A two-dimensional donor in a disc with a magnetic field: local-energy bounds

In effective atomic units, H = ½(−i∇ + A)² − 1/r acts in the 2D continuum region r < 3, with ψ = 0 at r = 3. The vector potential A_φ = ½r describes a uniform field B = 1. States go as e^(imφ). Bound E, the lowest level with m = −1, from both sides. Levels are counted within that sector.

Bounds, including intermediate ones, are rounded outwards (lower ones down, upper ones up). Gaps and shortfalls come from the printed numbers.

Here ½(m/r + A_φ)² = 0.5/r² − 0.5 + 0.125r². The terms −0.5 + 0.125r² are at least −0.5. Removing the wall at r = 3 lowers every level, to the Coulomb level n = 1 + 1/2 = 3/2, so E ≥ −1²/(2·1.5²) − 0.5 ≥ −0.7223. A share 0.52 of the kinetic energy holds −1/r above its level n = 3/2, −(2/9)/0.52. The other 0.48 sees the empty cavity, whose lowest level exceeds 0.8156, so E ≥ 0.48·0.8156 − (2/9)/0.52 − 0.5 ≥ −0.5359. The tangent 1/r ≤ (15/32)/r² + 8/15 turns the empty cavity's Bessel order 1 into 1/4. That function's first positive zero exceeds 2.78, so E ≥ 2.78²/18 − 8/15 − 0.5 ≥ −0.6040.

Put r = 3x and write the radial function as r f(x). On 0 < x < 1,
  Hf = [−4x f″ − 12f′ − (24 + 36x − 81x³)f]/(72x).
The boundary condition is f(1) = 0. If f > 0 inside, E lies between the extremes of the local energy e = Hf/f (Barta). For e to stay finite, f needs f′(0) = −2f(0) (the cusp) and f″(1) = −3f′(1).

For f = a₀ + a₁x + a₂x² + a₃x³ that means 2a₀ + a₁ = 0, a₀ + a₁ + a₂ + a₃ = 0 and 3a₁ + 8a₂ + 15a₃ = 0, so f = 7 − 14x + 9x² − 2x³ = (1 − x)(7 − 7x + 2x²). Then e = (−68 + 68x + 165x² − 189x³ + 54x⁴)/(168 − 168x + 48x²), which is least at x = 0 and greatest at x = 1, so −17/42 ≤ E ≤ 0.625.

Degree 5 allows:
  f = (1 − x)(11 − 11x − 5x² + 10x³ − 3x⁴) = 11 − 22x + 6x² + 15x³ − 13x⁴ + 3x⁵,
  f′ = −22 + 12x + 45x² − 52x³ + 15x⁴,
  f″ = 12 + 90x − 156x² + 60x³,
  72x·Hf = −60x − 252x² + 1563x³ − 2430x⁴ + 882x⁵ + 1107x⁶ − 1053x⁷ + 243x⁸,
  e = (−20 − 104x + 417x² − 393x³ − 99x⁴ + 270x⁵ − 81x⁶)/(264 − 264x − 120x² + 240x³ − 72x⁴).
Expand both polynomials in x^j(1 − x)^(6 − j):
j | numerator | denominator | ratio
0 | −20 | 264 | −0.076
1 | −224 | 1320 | −0.170
2 | −403 | 2520 | −0.160
3 | −165 | 2400 | −0.069
4 | −116 | 1248 | −0.093
5 | −79 | 360 | −0.219
6 | −10 | 48 | −0.208
The denominators are positive, so f has no other zero and e is a weighted mean of the ratios. Rows 5 and 3, rounded outwards, prove −0.220 ≤ E ≤ −0.068.

Degree 9 does better:
  f = (1 − x)(141 − 141x − 47x² + 40x³ + 119x⁴ − 98x⁵ − 16x⁶ + 38x⁷ − 10x⁸) = 141 − 282x + 94x² + 87x³ + 79x⁴ − 217x⁵ + 82x⁶ + 54x⁷ − 48x⁸ + 10x⁹,
  f′ = −282 + 188x + 261x² + 316x³ − 1085x⁴ + 492x⁵ + 378x⁶ − 384x⁷ + 90x⁸,
  f″ = 188 + 522x + 948x² − 4340x³ + 2460x⁴ + 2268x⁵ − 2688x⁶ + 720x⁷,
  72x·Hf = −1316x + 2676x² − 1635x³ + 2510x⁴ − 5766x⁵ − 717x⁶ + 17511x⁷ − 22329x⁸ + 8130x⁹ + 4014x¹⁰ − 3888x¹¹ + 810x¹²,
  e = (−1316 + 1360x − 275x² + 2235x³ − 3531x⁴ − 4248x⁵ + 13263x⁶ − 9066x⁷ − 936x⁸ + 3078x⁹ − 810x¹⁰)/(10152 − 10152x − 3384x² + 2880x³ + 8568x⁴ − 7056x⁵ − 1152x⁶ + 2736x⁷ − 720x⁸).
Expand both polynomials in x^j(1 − x)^(10 − j):
j | numerator | denominator | ratio
0 | −1316 | 10152 | −0.12963
1 | −11800 | 91368 | −0.12915
2 | −47255 | 362088 | −0.13051
3 | −108925 | 828576 | −0.13146
4 | −157706 | 1213128 | −0.13000
5 | −154171 | 1194480 | −0.12907
6 | −106967 | 808776 | −0.13226
7 | −49969 | 375696 | −0.13300
8 | −15026 | 115632 | −0.12995
9 | −2841 | 21528 | −0.13197
10 | −246 | 1872 | −0.13141
Rows 7 and 5, rounded outwards, prove −0.13301 ≤ E ≤ −0.12906. Subdivision sharpens that to −0.13150 ≤ E ≤ −0.12954, with e least near x = 0.97.

The next level in the sector is Δ ≈ 1.85 higher. Polynomials fitted to flatten e about a numerical solution's energy, checked exactly, give:
degree | lower | upper | gap/Δ | seconds
5 | −0.150 | −0.099 | 0.028 | 0.007
7 | −0.1317 | −0.1297 | 0.0011 | 0.01
9 | −0.13074 | −0.13055 | 1.0e-4 | 0.02
11 | −0.1306502 | −0.1306447 | 3.0e-6 | 0.02
14 | −0.130647452 | −0.130647438 | 7.6e-9 | 0.03

At E ≈ −0.1306 the eigenfunction's series begins 1 − 2x + 0.669x² + 0.619x³ + 0.504x⁴ − 1.36x⁵, and f/141 begins 1 − 2x + 0.667x² + 0.617x³ + 0.560x⁴ − 1.54x⁵. The printed f of degree 9 has ⟨r⟩ ≈ 1.377, against 1.377 for the eigenfunction (both uncertified). Its bounds are 0.0011 Δ apart, while its mean energy is only 4.5e-8 Δ above E (from unrounded values). The comparison bounds fall short of the best upper bound by 0.32 Δ (free atom), 0.22 Δ (shared kinetic energy) and 0.26 Δ (inverse-square tangent).

Local-energy bounds on the lowest level at five values of m:
m | lower | upper
1 | 0.8693 | 0.8694
0 | −1.9550 | −1.9549
−1 | −0.1307 | −0.1306
−2 | 0.2928 | 0.2929
−3 | 0.7272 | 0.7273
So E lies above the lowest level of m = 0, and below every level of m = 1, −2 and −3.